The low levels of He₂H₈¹¹⁺ as an eclipsed square dumbbell

Nucleus 1 (charge 2) is at (0,0,0.8); nucleus 2 (charge 2) is at (0,0,−0.8); nuclei 3–6 (charge 1) are at height z = 1.6, 1.4 from the z axis, at azimuths 0°, 90°, 180° and 270°; nuclei 7–10 (charge 1) are at height z = −1.6, 1.4 from the z axis, at azimuths 0°, 90°, 180° and 270°. They are held fixed. An electron in ℝ³, at distances r₁, …, r₁₀ from them, has H = −½Δ − 2/r₁ − 2/r₂ − 1/r₃ − … − 1/r₁₀ in atomic units. Which levels lie below −4.06125, and in what order?

Bounds are rounded outwards (lower ones down, upper ones up). Gaps come from the printed bounds.

The point group D₄h makes the sites within {1,2} and {3–10} equivalent. Its 10 symmetry sectors are named here by a function that belongs to each, about the centroid, (s) being the invariant one and φ the azimuth; (x,y) and (xz) are 2-fold. The second level of (s) is called 2(s). One s orbital on each of the 10 sites spans 2×(s), (x,y), 2×(z), (xz), (x²−y²) and (z(x²−y²)), and the 30 p orbitals span 3×(s), 4×(x,y), 3×(z), (xy), 4×(xz), 2×(x²−y²), (xyz), 2×(z(x²−y²)), (sin 4φ) and (z sin 4φ).

The table gives the distances Rᵢⱼ and, from their unrounded values, the potential of the other charges Zⱼ and ⟨H⟩ (rounded up) in each nucleus's own 1s orbital.
site | to 1,2 | to 3–10 | Σ Zⱼ/Rᵢⱼ | 1s energy
1 | 1.6 | 1.61 (×4), 2.78 (×4) | 5.17 | −7.14
3 | 1.61, 2.78 | 1.98 (×2), 2.8, 3.2, 3.76 (×2), 4.25 | 4.41 | −4.70

By Birman–Schwinger, the levels below −(2.85)²/2 are as many as the eigenvalues above 2.85 of Σ ZᵢPᵢₙ/n, where Zᵢ is site i's charge and Pᵢₙ projects on its shell n of Sturmians (hydrogen orbitals with exponent 2.85) in the inner product of −½Δ + 4.06125. Past shell N, replacing 1/n by 0 can only lower that count, and by 1/(N+1) only raise it. The larger count is finite once 12/(N+1) < 2.85, from N = 4 on. Interval arithmetic gives these numbers of levels in each sector, and of states in all:
N | (s) | (x,y) | (z) | (xz) | (x²−y²) | others | states | time
2 | ≥0 | ≥0 | ≥0 | ≥0 | ≥0 | ≥0 | ≥0 | 6 ms
3 | ≥1 | ≥0 | ≥0 | ≥0 | ≥0 | ≥0 | ≥1 | 8 ms
4 | 1–6 | 0–4 | 1–5 | 0–3 | 0–2 | 0–3 | 2–30 | 30 ms
6 | 2–3 | 1–2 | 1–2 | 0–1 | 0–1 | 0–1 | 5–13 | 60 ms
8 | 3 | 1 | 2 | 1 | 1 | 0 | 10 | 0.2 s
So exactly 10 states, not counting spin, lie below −4.06125.

Moving the exponent from 2.85 until a count changes encloses each level E.
level | N=4 (0.1 s) | N=8 (0.3 s) | N=13 (2.6 s) | functions | last gap/(−E)
1(s) | [−8.53, −5.73] | [−7.49, −7.25] | [−7.419, −7.370] | 607 | 0.7%
2(s) | [−5.99, −3.18] | [−5.05, −4.93] | [−5.023, −5.009] | 607 | 0.3%
3(s) | [−5.61, −2.78] | [−4.58, −4.31] | [−4.503, −4.462] | 607 | 0.9%
1(x,y) | [−5.82, −3.72] | [−5.225, −5.157] | [−5.2144, −5.2082] | 1022 | 0.1%
1(z) | [−8.31, −4.71] | [−6.90, −6.58] | [−6.803, −6.732] | 607 | 1%
2(z) | [−5.95, −2.47] | [−4.75, −4.38] | [−4.655, −4.598] | 607 | 1%
1(xz) | [−5.69, −2.96] | [−4.79, −4.64] | [−4.762, −4.748] | 1022 | 0.3%
1(x²−y²) | [−5.38, −2.48] | [−4.23, −4.06] | [−4.196, −4.180] | 555 | 0.4%
Of 24 pairs of levels in different sectors, these columns order 2, 22 and 24. N = 13 proves 1(s) < 1(z) < 1(x,y) < 2(s) < 1(xz) < 2(z) < 3(s) < 1(x²−y²).

The first excitation, to 1(z), costs between 0.567 and 0.687.

With all lengths times 0.5, N = 13 gives 1(s) in [−12.490, −12.473], 1(z) in [−10.29, −10.27], 1(x,y) in [−8.3430, −8.3392], 2(s) in [−7.386, −7.373], 1(xz) in [−6.8491, −6.8404], 2(z) in [−5.883, −5.854], 3(s) in [−6.2859, −6.2774] and 1(x²−y²) in [−5.8926, −5.8869]. So on the way 2(z) crosses 3(s) and 2(z) crosses 1(x²−y²).